CO¹³⁺ at a bond length of 0.1 in a magnetic field of 400: a two-sided bound from Temple's inequality, and the terms that raise the lower bound

An electron moves around two fixed nuclei on the z axis: A, of charge 8, at z = −0.05, and B, of charge 6, at z = 0.05. Its distances are a from A, b from B and ρ from the axis. A magnetic field of strength 400 is parallel to z. In the symmetric gauge, and with spin left out, it adds 400²/8 times the squared distance from the axis. E is the lowest level with angular momentum 0 about the z axis. In atomic units, without the constant Coulomb energy between A and B,
  H = −∇²/2 + V, with V = −8/a − 6/b + 20000ρ².
The task is to bound E from both sides, without a basis set. Proved bounds are rounded outwards at each step, starting from unrounded values. The window and the final percentages come from the printed energies, and a number after “at most” is rounded up.

Use the prolate spheroidal coordinates λ = 10(a + b) and μ = 10(a − b), and let p = λ² − μ², so that λ ≥ 1, −1 ≤ μ ≤ 1 and V = 50(1 − μ²)(λ² − 1) − 280λ/p + 40μ/p. The lowest state is unique and has no nodes, so it is a function of λ and μ. With Δ = ∇²,
  |∇λ|² = 400(λ² − 1)/p, |∇μ|² = 400(1 − μ²)/p, ∇λ·∇μ = 0, Δλ = 800λ/p, Δμ = −800μ/p.

Let E₁ be the next level among states of this form, or the start of their continuum if there is none. On these states (H − E)(H − E₁) ≥ 0, as no level lies between. For a trial state with mean ⟨H⟩ < E₁ and variance σ² = ⟨H²⟩ − ⟨H⟩², that gives
  ⟨H⟩ − σ²/(E₁ − ⟨H⟩) ≤ E ≤ ⟨H⟩ (Temple's inequality).
E₁ may be replaced by a proved lower bound that is still above ⟨H⟩, but not by a variational estimate, which is too high. So first bound E₁ from below.

Share the kinetic energy between K = −κ∇²/2 − 8/a − 6/b and L = −η²∇²/2 + 20000ρ², with κ + η² = 1.
Take K first. Give the nuclei shares κ₁ and κ₂ of the kinetic energy, with κ₁ + κ₂ = κ. The two parts are hydrogen-like, with levels −32/(κ₁n²) and −18/(κ₂n²) for n ≥ 1. At the best split, these add up to −(8/n₁ + 6/n₂)²/(2κ). By Weyl's inequality, n₁ = n₂ = 1 bounds the lowest level, and n₁ = 2, n₂ = 1 the second. So its two lowest levels are at least K₀ = −98/κ and K₁ = −50/κ.
Now take L. This is an oscillator with frequencies 200η across the axis and 0 along it. Motion along the axis is free, so the spectrum is continuous from its lowest point. So its two lowest levels are at least L₀ = 200η and L₁ = 200η.
By Weyl's inequality, E₁ is at least K₁ + L₀ and at least K₀ + L₁. Scan η from 0 to 0.95 in steps of 0.05. Some of the results, including the best, are:
  η | K₁ + L₀ | K₀ + L₁
  0 | −50.0 | −98.0
  0.3 | 5.0 | −47.7
  0.6 | 41.8 | −33.2
  0.9 | −83.2 | −335.8
  0.65 | 43.4 | −39.7
The best is η = 0.65, which proves E₁ ≥ 43.4.

So use E₁ ≥ 43.4. Now take ψ = P exp(−S). For any function g,
  H(g exp(−S)) = (Wg + ∇S·∇g − Δg/2) exp(−S), with W = V + ΔS/2 − |∇S|²/2.
The variance is the mean square of Hψ/ψ − ⟨H⟩, the deviation of the local energy. Each round shows how much of it lies in a few regions, but chooses its term by scanning a fixed list of 19 terms for P and 5 for S, with S limited to three terms in all. Terms are ranked by the lower bound that they give, or by ⟨H⟩ if they give none. The best term, one of the next four, the one with the lowest ⟨H⟩ and a few drawn at random are shortlisted and optimized more thoroughly, and the best of them is kept. A large variational calculation, which is no part of the proof, is done first to set the regions, to measure gains and to judge when to stop.
The tables below are only computed. Those of the shortlists use unrounded values, and leave out near-ties with the best. For each state that is kept, P is optimized again after S is rounded, and ⟨H⟩ and σ² are enclosed by quadrature with rigorous error bounds.

Start with S = 1.2λ + 0.14μ and P = 1.
Then ⟨H⟩ ≈ 54.82 and σ² ≤ 15100. As ⟨H⟩ is above 43.4, this gives no lower bound yet.

Round 1. Of five regions, which may overlap, those with the most variance are:
  region | probability | share of σ² | mean deviation there
  a < 0.04 | 13% | 32% | 80
  λ > 3.05 | 5% | 23% | 140
  μ < −0.9 | 4% | 23% | −70
With S = αλ + βμ, some shortlisted terms for P have these values of ∇S·∇g − Δg/2:
  g = λμ²: (400λ(2μ² − 1) + 800βλ(μ − μ³) + 400αμ²(λ² − 1))/p
  g = λ²μ²: (400(μ² − λ²) + 800α(λ³μ² − λμ²) + 800β(λ²μ − λ²μ³))/p
  g = λ: (400α(λ² − 1) − 400λ)/p
  g = (1 − μ²)²(λ² − 1)²: (1600αλ(1 − μ²)²(λ² − 1)² − 1600βμ(1 − μ²)²(λ² − 1)² − 3200λ²(1 − μ²)²(λ² − 1) − 3200μ²(1 − μ²)(λ² − 1)²)/p
With all the parameters optimized again for each shortlisted term:
  term | its coefficient | ⟨H⟩ | σ² | lower bound
  λμ² in P | 0.27 | 47.68 | 18800 | none
  λ²μ² in P | 0.17 | 45.63 | 14500 | none
  λ in P | −7.0 | 47.64 | 4700 | none
  (1 − μ²)(λ² − 1) in S | 0.17 | 36.24 | 479 | −30.6
  (1 − μ²)²(λ² − 1)² in P | −0.0015 | 50.50 | 12700 | none
Keep (1 − μ²)(λ² − 1) in S. Rounded, S = 0.62λ + 0.12μ + 0.17(1 − μ²)(λ² − 1) and P = 1.
Then ⟨H⟩ ≈ 36.215 and σ² ≤ 482. Temple's correction is at most 482/7.18 ≤ 67.2, which proves −31.0 ≤ E ≤ 36.22.

Round 2. Of five regions, which may overlap, those with the most variance are:
  region | probability | share of σ² | mean deviation there
  a < 0.04 | 11% | 15% | 6
  b < 0.04 | 8% | 16% | within ±0.5
  λ > 3.05 | 10% | 24% | 26
With S = αλ + βμ + γ(1 − μ²)(λ² − 1), some shortlisted terms for P have these values of ∇S·∇g − Δg/2:
  g = μ/λ: (−400μ(λ² − 1)/λ³ − 400αμ(λ² − 1)/λ² + 400β(1 − μ²)/λ + 1600γ(λ² − 1)(μ³ − μ)/λ + 800μ/λ)/p
  g = μ⁴: (800(5μ⁴ − 3μ²) + 1600β(μ³ − μ⁵) + 3200γ(λ² − 1)(μ⁶ − μ⁴))/p
  g = λ: (400α(λ² − 1) − 400λ + 800γλ(1 − μ²)(λ² − 1))/p
  g = (1 − μ²)(λ² − 1): (800(μ² − λ²) − 800α(λ − λ³ − λμ² + λ³μ²) + 800β(μ − λ²μ − μ³ + λ²μ³) − 1600γ(λ² − μ² − λ⁴ + μ⁴ + λ⁴μ² − λ²μ⁴))/p
  g = λ²μ²: (400(μ² − λ²) + 800α(λ³μ² − λμ²) + 800β(λ²μ − λ²μ³))/p
With all the parameters optimized again for each shortlisted term:
  term | its coefficient | ⟨H⟩ | σ² | lower bound
  λ(1 − μ²)(λ² − 1) in P | −0.0071 | 35.88 | 310 | −5.4
  μ/λ in P | no gain (meaning under about 1% of what is left to gain)
  μ⁴ in P | 0.023 | 36.38 | 389 | −19.1
  λ in P | 0.56 | 35.72 | 288 | −1.8
  (1 − μ²)(λ² − 1) in P | 0.10 | 35.97 | 333 | −8.8
  λ²μ² in P | −0.012 | 35.86 | 440 | −22.5
Keep λ in P. Rounded, S = 0.94λ + 0.12μ + 0.153(1 − μ²)(λ² − 1) and P = 1 + 0.55λ.
Then ⟨H⟩ ≈ 35.723 and σ² ≤ 289. Temple's correction is at most 289/7.67 ≤ 37.7, which proves −2.0 ≤ E ≤ 35.73.

Round 3. Of five regions, which may overlap, those with the most variance are:
  region | probability | share of σ² | mean deviation there
  a < 0.04 | 11% | 21% | 2
  b < 0.04 | 8% | 28% | −4
  μ > 0.8 | 10% | 26% | −10
With S = αλ + βμ + γ(1 − μ²)(λ² − 1), some shortlisted terms for P have these values of ∇S·∇g − Δg/2:
  g = μ⁵: (2000(3μ⁵ − 2μ³) + 2000β(μ⁴ − μ⁶) + 4000γ(λ² − 1)(μ⁷ − μ⁵))/p
  g = μ²/λ: (400(4μ² − 1)/λ − 400μ²(λ² − 1)/λ³ + 800β(μ − μ³)/λ + 2400γ(λ² − 1)(μ⁴ − μ²)/λ − 400αμ²(λ² − 1)/λ²)/p
  g = λ²: (400(1 − 3λ²) + 800α(λ³ − λ) − 1600γ(λ² − λ⁴ − λ²μ² + λ⁴μ²))/p
  g = μ²: (400(3μ² − 1) + 800β(μ − μ³) + 1600γ(λ² − 1)(μ⁴ − μ²))/p
With all the parameters optimized again for each shortlisted term:
  term | its coefficient | ⟨H⟩ | σ² | lower bound
  μ⁵ in P | no gain
  μ²/λ in P | 0.11 | 35.56 | 51.8 | 29.0
  λ² in P | 0.40 | 35.75 | 224 | 6.5
  μ² in P | 0.10 | 35.59 | 82.7 | 25.0
Keep μ²/λ in P. Rounded, S = 0.94λ + 0.11μ + 0.16(1 − μ²)(λ² − 1) and P = 1 + 0.76λ + 0.11μ²/λ.
Then ⟨H⟩ ≈ 35.552 and σ² ≤ 53.2. Temple's correction is at most 53.2/7.84 ≤ 6.79, which proves 28.76 ≤ E ≤ 35.56.

Round 4. Of five regions, which may overlap, those with the most variance are:
  region | probability | share of σ² | mean deviation there
  λ > 3.05 | 8% | 46% | 6
  μ < −0.9 | 9% | 13% | 4.9
  μ > 0.8 | 11% | 10% | 3.5
With S = αλ + βμ + γ(1 − μ²)(λ² − 1), some shortlisted terms for P have these values of ∇S·∇g − Δg/2:
  g = λμ²: (400λ(2μ² − 1) + 800βλ(μ − μ³) + 800γλ(λ² − 1)(μ⁴ − μ²) + 400αμ²(λ² − 1))/p
  g = λμ⁴: (1200λ(3μ⁴ − 2μ²) + 1600βλ(μ³ − μ⁵) + 2400γλ(λ² − 1)(μ⁶ − μ⁴) + 400αμ⁴(λ² − 1))/p
With all the parameters optimized again for each shortlisted term:
  term | its coefficient | ⟨H⟩ | σ² | lower bound
  λ² in P | 0.28 | 35.54 | 34.7 | 31.1
  (1 − μ²)(λ² − 1) in P | 0.065 | 35.53 | 31.9 | 31.5
  λμ² in P | −0.036 | 35.55 | 45.9 | 29.7
  λμ⁴ in P | −0.019 | 35.55 | 44.4 | 29.9
Keep (1 − μ²)(λ² − 1) in P. Rounded, S = 0.9λ + 0.11μ + 0.184(1 − μ²)(λ² − 1) and P = 1 + 0.56λ + 0.086μ²/λ + 0.065(1 − μ²)(λ² − 1).
Then ⟨H⟩ ≈ 35.530 and σ² ≤ 32.2. Temple's correction is at most 32.2/7.87 ≤ 4.10, which proves 31.42 ≤ E ≤ 35.53.

Round 5. Of five regions, which may overlap, those with the most variance are:
  region | probability | share of σ² | mean deviation there
  a < 0.04 | 11% | 11% | −2.4
  λ > 3.05 | 8% | 26% | 5
  μ > 0.8 | 11% | 11% | 0.7
With S = αλ + βμ + γ(1 − μ²)(λ² − 1), some shortlisted terms for P have these values of ∇S·∇g − Δg/2:
  g = μ: (400β(1 − μ²) + 800γ(λ² − 1)(μ³ − μ) + 400μ)/p
  g = λμ: (400αμ(λ² − 1) + 400βλ(1 − μ²))/p
With all the parameters optimized again for each shortlisted term:
  term | its coefficient | ⟨H⟩ | σ² | lower bound
  μ² in P | 0.11 | 35.530 | 21.7 | 32.77
  μ in P | 0.068 | 35.509 | 29.2 | 31.81
  λ²μ² in P | 0.15 | 35.513 | 14.6 | 33.67
  λμ in P | −0.030 | 35.513 | 29.7 | 31.74
Keep λ²μ² in P, although μ in P gives a lower ⟨H⟩. Rounded, S = 1.09λ + 0.107μ + 0.18(1 − μ²)(λ² − 1) and P = 1 + 0.3λ − 0.083μ²/λ + 0.237(1 − μ²)(λ² − 1) + 0.155λ²μ².
Then ⟨H⟩ ≈ 35.512 and σ² ≤ 14.7. Temple's correction is at most 14.7/7.88 ≤ 1.87, which proves 33.64 ≤ E ≤ 35.52.
In one more round, the best term closes less than a fifth of the gap from the last table's best bound to the large calculation's E, so stop here.

The window is 1.9 wide, at most 1.2% of the binding energy below the continuum at 200. The large variational calculation gives E ≈ 35.47 and E₁ ≤ 130.8 (computed). So 97% of the window lies below E, and a better bound on E₁ could cut Temple's correction by at most 92%.